Eleven strictly correlated electrons in a Gaussian dot with a dome-shaped core

In the continuous plane, eleven electrons have a density ρ that is the sum of a part ∝ √(1 − r²/4) for r < 2, holding 1, and a part ∝ exp(−r²/25), holding 10. Pairs at distance d repel with w = 1/d. V is the least mean repulsion of any plan, a joint distribution of the 11 positions with density ρ.

Bounds on V and on integrals are rounded outwards (lower ones down, upper ones up), and percentages come from the printed numbers unless stated otherwise. The tangent's constant term is rounded down.

For a closed-form bound, project each position stereographically to a unit vector X in three dimensions, with r = 3 on the equator. Then 1/d = cc′/|X − X′| for c² = 6/(9 + r²). By its tangent in |X − X′|² near 1.5², 1/|X − X′| is at least 0.7037 + 0.2963 X·X′. The pair sums are squares of Σc and ΣcX less self-terms, and a mean square is at least the squared mean. With ∫ρc ≥ 5.685, ∫ρc² ≤ 3.236 and |∫ρcX| ≥ 0.27, this gives V ≥ ½[0.7037(5.685² − 3.236) + 0.2963(0.27² − 3.236)] ≥ 9.7.

Upper bounds. The mean number N(r) within r is 1, 2, … at r = 1.17, 1.73, 2.36, 2.99, 3.57, 4.16, 4.79, 5.49, 6.34, 7.59. Cut ρ into 2200 thin annuli of equal weight, deal them into 200 equally likely configurations, optimize each one's angles and rotate it at random. Placing electrons at N(r) = t, 1 + t, 2 + t, … for 0 < t < 1 gives V ≤ 10.7366, the zigzag t, 2 − t, 2 + t, 4 − t, 4 + t, … gives 10.6968, and annealing the deal gives 10.6833 (6 s).

Lower bounds. Suppose w ≥ g = u(r) + u(r′) + Σ_{l≤L} K_l(r, r′) cos lθ at all radii and mutual angles θ, where each kernel K_l is positive semidefinite. Summed over all pairs and self-pairs, its term is a sum of squared multipole moments, which average at least those of ρ (zero for l > 0). So V ≥ 10∫ρu + ½∬ρρK₀ − ½Σ∫ρK_l(r, r). A semidefinite program finds g in 20 radial splines, and interval arithmetic checks it everywhere, lowering it slightly where needed. Gaps to the best plan are relative to its repulsion:
L | unknowns | V ≥ | gap | time | g at r = r′ = 3.9
0 | 210 | 8.0027 | 25% | 4 s | 0.128
1 | 420 | 9.9091 | 7.2% | 5 s | 0.180 + 0.072 cos θ
2 | 630 | 10.4662 | 2.0% | 6 s | 0.209 + 0.111 cos θ + 0.031 cos 2θ
3 | 840 | 10.6334 | 0.47% | 7 s | 0.227 + 0.139 cos θ + 0.051 cos 2θ + 0.015 cos 3θ
4 | 1050 | 10.6736 | 0.091% | 8 s | 0.236 + 0.154 cos θ + 0.063 cos 2θ + 0.023 cos 3θ + 0.006 cos 4θ
6 | 1470 | 10.6764 | 0.065% | 14 s | 0.239 + 0.158 cos θ + 0.067 cos 2θ + 0.026 cos 3θ + 0.008 cos 4θ + 0.002 cos 5θ
8 | 1890 | 10.6767 | 0.062% | 19 s | 0.239 + 0.159 cos θ + 0.067 cos 2θ + 0.026 cos 3θ + 0.008 cos 4θ + 0.002 cos 5θ
Terms of g under 0.0005 in size are left out.

So 10.6767 ≤ V ≤ 10.6833. What follows is uncertified. In the best plan, multipole fluctuations account for 2% of the unrounded gap (l = 0), 18% (l = 1), 3% (l = 2) and 5% (l = 5). The rest is any other l, w − g on the plan's pairs, and discretization.

The bound's derivative approximates the Kantorovich potential v = δV/δρ; a trap −v would balance the repulsion. The last three columns are averages over the best plan, for an electron at r and for the count within r:
r | N(r) | ρ | v − v(9.9) | r² × outward force | distance to nearest neighbour | count's variance
0.51 | 0.20 | 0.24 | 2.18 | 0.04 | 2.2 | 0.16
0.89 | 0.59 | 0.23 | 2.11 | 0.19 | 2.2 | 0.24
1.6 | 1.76 | 0.19 | 1.90 | 0.86 | 2.2 | 0.39
2.2 | 2.76 | 0.10 | 1.69 | 1.68 | 2.4 | 0.26
2.9 | 3.86 | 0.091 | 1.45 | 2.78 | 2.8 | 0.39
3.5 | 4.87 | 0.078 | 1.26 | 3.85 | 3.0 | 0.67
4.2 | 6.06 | 0.063 | 1.04 | 5.24 | 3.3 | 0.06
4.9 | 7.17 | 0.049 | 0.844 | 6.36 | 3.6 | 0.62
5.7 | 8.27 | 0.035 | 0.647 | 7.41 | 3.9 | 0.45
6.7 | 9.34 | 0.021 | 0.441 | 8.48 | 4.3 | 0.30
8.4 | 10.41 | 0.0076 | 0.172 | 9.45 | 5.5 | 0.29
9.9 | 10.80 | 0.0025 | 0 | 9.80 | 6.7 | 0.16

How closely the rounded series for g follow w at r = r′ = 3.9 (rounded and not yet lowered, they can slightly exceed it):
θ | w | L = 1 | L = 2 | L = 4 | L = 8
15° | 0.982 | 0.250 | 0.343 | 0.459 | 0.474
30° | 0.495 | 0.242 | 0.321 | 0.398 | 0.404
45° | 0.335 | 0.231 | 0.287 | 0.323 | 0.324
60° | 0.256 | 0.216 | 0.249 | 0.256 | 0.256
75° | 0.211 | 0.199 | 0.211 | 0.208 | 0.210
90° | 0.181 | 0.180 | 0.178 | 0.179 | 0.180
105° | 0.162 | 0.161 | 0.153 | 0.161 | 0.160
120° | 0.148 | 0.144 | 0.138 | 0.148 | 0.147
150° | 0.133 | 0.118 | 0.128 | 0.131 | 0.133
180° | 0.128 | 0.108 | 0.129 | 0.128 | 0.127

Each program's dual is a relaxed pair distribution. In any plan 11 + 2⟨Σ_{i<j} cos lθ⟩ is a mean square, but these distributions need to keep it nonnegative only for l ≤ L:
l | L = 1 | L = 2 | L = 4 | L = 8 | plan
1 | 0.1 | 0.2 | 0.4 | 0.4 | 0.6
2 | −90 | 1.3 | 0.6 | 0.7 | 0.6
3 | 37 | −78 | 2.2 | 1.5 | 1.2
4 | 97 | 48 | 9 | 10 | 11
5 | −27 | 13 | −14 | 1.4 | 2.7
6 | −54 | 72 | 49 | 31 | 40

Some of the plan's configurations, as radii and angles from the outermost, with their repulsion before rounding:
7.0 at 0°, 6.9 at 82°, 5.9 at 284°, 5.8 at 157°, 5.2 at 220°, 3.2 at 41°, 2.9 at 333°, 2.8 at 109°, 2.1 at 262°, 2.0 at 180°, 0.36 at 37°: repulsion 10.8
8.0 at 0°, 7.0 at 91°, 6.0 at 279°, 5.2 at 159°, 4.7 at 218°, 3.6 at 40°, 3.3 at 334°, 2.7 at 105°, 2.0 at 268°, 1.6 at 180°, 0.63 at 24°: repulsion 10.7
8.5 at 0°, 7.5 at 98°, 5.6 at 282°, 5.1 at 166°, 4.4 at 224°, 3.8 at 44°, 3.4 at 339°, 2.9 at 109°, 1.8 at 274°, 1.5 at 180°, 0.82 at 35°: repulsion 10.7
9.9 at 0°, 7.0 at 100°, 5.8 at 277°, 4.7 at 162°, 4.3 at 219°, 4.0 at 40°, 3.7 at 335°, 2.6 at 103°, 1.9 at 274°, 1.3 at 180°, 0.97 at 21°: repulsion 10.6
9.3 at 0°, 8.1 at 112°, 5.2 at 288°, 4.8 at 176°, 4.2 at 52°, 4.1 at 232°, 3.5 at 347°, 3.1 at 115°, 1.5 at 286°, 1.3 at 182°, 1.1 at 46°: repulsion 10.6